Ground state of 8 logarithmic charges on the half-line x > 0 beside 1 fixed charge

8 classical unit charges move on the half-line x > 0, with the pair energy −ln|x − x′|. Each also has the energy U(x) = (1/2)x − 2 ln|x|, from a uniform field and a charge 2 fixed at 0. Find the lowest energy E₀, and how close small clusters come to it from below.

Bounds are rounded outwards (lower ones down, upper ones up). Gaps come from the printed bounds.

With the order fixed, every term is convex, so the energy lies above its tangent plane and a stationary point is that sector's minimum. Following Stieltjes, let y = Π(x − x_i). The force on x_i from the other mobile charges is y″/(2y′), and must equal U′ = 1/2 − 2/x. So xy″ + (−x + 4)y′ vanishes at all 8 zeros of y, and is a multiple of y. The leading power fixes the factor as −8.

The operator acts as x ↦ −x + 4, x² ↦ −2x² + 10x, x³ ↦ −3x³ + 18x², x⁴ ↦ −4x⁴ + 28x³, x⁵ ↦ −5x⁵ + 40x⁴, x⁶ ↦ −6x⁶ + 54x⁵, x⁷ ↦ −7x⁷ + 70x⁶, x⁸ ↦ −8x⁸ + 88x⁷. Matching powers from the top, each coefficient is the one before times −88, −35, −18, −10, −28/5, −3, −10/7, −1/2, so y is proportional to the Laguerre polynomial x⁸ − 88x⁷ + 3080x⁶ − 55440x⁵ + 554400x⁴ − 3104640x³ + 9313920x² − 13305600x + 6652800, with zeros at 1.03, 2.44, 4.413, 7.019, 10.365, 14.634, 20.181, 27.917.

The energy needs only symmetric functions. The discriminant Π(x_i − x_j)² is 2⁶⁰·3²¹·5¹²·7¹⁰·11⁷, while |y(0)| = 2⁷·3³·5²·7·11 and Σx = 88. So
E₀ = 44 − 44 ln 2 − 16.5 ln 3 − 10 ln 5 − 7 ln 7 − 5.5 ln 11,
which lies between −47.529753 and −47.529752.

Cluster bounds, for comparison. Averaging over all subsets of m charges, E is 56/(m(m − 1)) times the mean energy of a subset in the weaker field tU, with t = (m − 1)/7. The same equation gives a subset's minimum. The last column is the gap per pair, relative to the unit coupling.
m | t | polynomial | best positions | minimum | factor | lower bound | gap
2 | 1/7 | x² − 22x + 44 | 2.225, 19.775 | −2.37482 | 28 | −66.495 | 68%
3 | 2/7 | 2x³ − 66x² + 495x − 660 | 1.698, 8.537, 22.765 | −6.22504 | 28/3 | −58.101 | 38%
4 | 3/7 | 9x⁴ − 396x³ + 5148x² − 21736x + 21736 | 1.436, 5.446, 12.583, 24.535 | −11.58293 | 14/3 | −54.054 | 23%
5 | 4/7 | 32x⁵ − 1760x⁴ + 32560x³ − 244200x² + 702075x − 561660 | 1.277, 4.056, 8.574, 15.345, 25.747 | −18.41232 | 14/5 | −51.555 | 14%
6 | 5/7 | … | 1.169, 3.277, 6.494, 11.043, 17.37, 26.647 | −26.68981 | 28/15 | −49.821 | 8.2%
7 | 6/7 | … | 1.09, 2.782, 5.242, 8.587, 13.018, 18.931, 27.349 | −36.39946 | 4/3 | −48.533 | 3.6%